Moment hierarchy for the spin-1/2 XXZ model on the tungsten carbide net, Δ = 3

Spins 1/2 with Pauli matrices X, Y, Z sit on the infinite tungsten carbide net (trigonal-prismatic sites). Its 3D cell has two sites (A1, A2), and A2(−1,0,0) is A2 shifted by (−1,0,0) cells. Each cell's six bonds are equivalent, with J = 1: A1–A2, A1–A2(−1,0,0), A1–A2(0,1,0), A1–A2(0,0,1), A1–A2(−1,0,1), A1–A2(0,1,1).
H = Σ J (XᵢXⱼ + YᵢYⱼ + Δ ZᵢZⱼ) counts each bond once, with Δ = 3. Bound the ground-state energy per site, e.

Bounds and proved ranges are rounded outwards (lower ends down, upper ends up). Gaps and percentages come from the printed numbers.

Let t be the mean of ⟨XX + YY⟩ over the bonds and z that of ⟨ZZ⟩ over the bonds. Then e = 3t + 9z. Averaged over spin rotations about z, a bond has ⟨XX⟩ = ⟨YY⟩ = t/2. Squares give a first bound. Products are symmetrized, so that anticommuting strings cancel, and a string outside H is bounded by ±1.
Call A1 site 0 and A2, A2(−1,0,0), A2(0,1,0), A2(0,0,1), A2(−1,0,1), A2(0,1,1) sites 1 to 6, with T₁ = X₀X₁+X₀X₂+X₀X₃+X₀X₄+X₀X₅+X₀X₆+Y₀Y₁+Y₀Y₂+Y₀Y₃+Y₀Y₄+Y₀Y₅+Y₀Y₆ and T₂ = Z₀Z₁+Z₀Z₂+Z₀Z₃+Z₀Z₄+Z₀Z₅+Z₀Z₆. For V = 7.2 + 0.4 T₁ + T₂,
  0 ≤ V² = 51.84 + 5.76 T₁ + 14.4 T₂ + 0.16 T₁² + 0.8 T₁T₂ + T₂².
On average T₁ = 6t, T₂ = 6z, T₁² ≤ 72 − 12z, T₁T₂ = −6t and T₂² ≤ 36, so 29.76 t + 84.48 z ≥ −99.36.
Multiplying by 0.1008 gives e ≥ −10.01549 + R, with the remainder R = 0.0002 t + 0.48442 z (rounded away from zero). Since t ≥ −2 and z ≥ −1, R ≥ −0.48482. So e ≥ −10.5004.

Any state bounds e from above. These repeat a unit along the given cell vectors, perhaps with commuting or disjoint gates on top, so that interval arithmetic can evaluate them on the infinite lattice.
optimized unit | repeated by | e ≤
two unentangled spins | (1,0,0) (0,1,0) (0,0,1) | −9 + 10⁻⁶
two spins with 6 commuting gates exp(−iθSᶻSᶻ), one a bond, in local axes | (1,0,0) (0,1,0) (0,0,1) | −9.1973
one 16-site cluster | (2,1,−1) (1,2,0) (1,0,2) | −9.1082
one 16-site cluster joined by four 4-site gates | (2,2,0) (1,−1,0) (0,1,2) | −9.1603

The matrix ⟨P†Q⟩ over any list of operators is positive semidefinite in every state. A ground state averaged over symmetries keeps its energy, so entries can be equated under translations and 24 point operations, and many vanish or coincide by spin symmetries and time reversal. Optimizing over the remaining entries, or moments, is a semidefinite program, whose dual certificate is verified in interval arithmetic. The list is centred on A1, with 1 included, and reach is the sum of an operator's sites' distances from the centre, in bonds. For example, with A1, A2, A2(−1,0,0), A2(0,1,0) as sites 0 to 3, the matrix's real part includes
P \ Q | X₀ | X₁ | X₂ | iZ₀Y₂ | iZ₀Y₃
X₀ | 1 | (1/2)t | (1/2)t | (1/2)t | (1/2)t
X₁ | (1/2)t | 1 | ⟨X₁X₂⟩ | 0 | 0
X₂ | (1/2)t | ⟨X₁X₂⟩ | 1 | −z | 0
iZ₀Y₂ | (1/2)t | 0 | −z | 1 | ⟨X₁X₂⟩
iZ₀Y₃ | (1/2)t | 0 | 0 | ⟨X₁X₂⟩ | 1

rung | operators added (how many) | moments | e ≥ | relative gap to −9.1973 | uncertified t, z | seconds
1 | X, Y, Z to reach 1 (21); H's own bond strings to reach 1 (18) | 8 | −9.4184 | 2.4% | −0.29, −0.95 | <0.1
2 | X, Y, Z to reach 3 (207) | 82 | −9.4183 | 2.4% | −0.29, −0.95 | 0.1
3 | other Pauli strings on bonds to reach 1 (36) | 82 | −9.2300 | 0.36% | −0.16, −0.97 | 0.1
4 | products of spins two steps apart to reach 2 (315) | 372 | −9.2185 | 0.23% | −0.15, −0.98 | 0.6
5 | three-spin products to reach 2 (405) | 981 | −9.2087 | 0.12% | −0.14, −0.98 | 3
6 | H's own bond strings to reach 3 (108); other Pauli strings on bonds to reach 5 (756) | 2635 | −9.2016 | 0.047% | −0.14, −0.98 | 20
Three-spin products live on connected triples.

Starting from rung 5's −9.2087, each group of operators is either dropped or extended by one shell, and the extensions' gains were used to choose rung 6:
operators | e ≥ if dropped | next reach (how many) | moments | e ≥ if extended
X, Y, Z | −9.2092 | 4 (429) | 2170 | −9.2071
H's own bond strings | −9.2087 | 3 (108) | 1163 | −9.2049
other Pauli strings on bonds | −9.2089 | 3 (216) | 1198 | −9.2032
products of spins two steps apart | −9.2190 | not run | – | –
three-spin products | −9.2185 | not run | – | –
Dropping products of spins two steps apart costs most, 0.0103 or 90% of that rung's gap. Of the extensions that were run, that of other Pauli strings on bonds gains most, 0.0055 or 48% of that rung's gap. Adding other Pauli strings on bonds gained 0.1883 at first, but only 0.0002 of that is lost by dropping them now.

Rung 6 raises the −10.5004 worked out above to −9.2016, with a separate certificate that isn't printed. So −9.2016 ≤ e ≤ −9.1973, which is 0.1973 to 0.2016 below the unentangled state's −9. Quantum Monte Carlo on 1024 sites at temperature 1/10 gives an uncertified −9.1997 ± 0.0013. Minimizing and maximizing a mean under rung 5 and e ≤ −9.1973 bounds it too.
symmetry-averaged mean | rung 6, uncertified | best trial state | proved range
t | −0.135 | −0.130 | −0.177 to −0.108
z | −0.977 | −0.979 | −0.986 to −0.963
XX on A1–A1(1,0,0) (2 steps) | 0.005 | not run | 0.000 to 0.013
XX on A1–A1(0,0,1) (2 steps) | 0.007 | not run | 0.000 to 0.016
XX on A1–A2(1,1,0) (3 steps) | −0.002 | not run | −0.028 to 0.025
XX on A1–A2(1,0,0) (3 steps) | −0.002 | not run | −0.028 to 0.025
XX on A1–A1(1,−1,0) (4 steps) | 0.004 | not run | not run

At other values of Δ, rung 5 and a state with commuting gates, its repeating unit and angles chosen afresh for each row, give these bounds, beside the rung's uncertified means:
Δ | e ≥ | e ≤ | relative gap | t | z | XX on A1–A1(1,0,0)
0 | −3.2214 | −3.1457 | 2.4% | −1.07 | −0.12 | 0.48
1 | −3.7554 | −3.5393 | 6.1% | −0.83 | −0.42 | 0.29
2 | −6.3209 | −6.2914 | 0.47% | −0.22 | −0.94 | 0.01
4 | −12.1547 | −12.1488 | 0.049% | −0.10 | −0.99 | 0.003
5 | −15.1230 | −15.1194 | 0.024% | −0.08 | −0.99 | 0.002
7 | −21.0873 | −21.0855 | 0.0085% | −0.06 | −1.00 | 0.001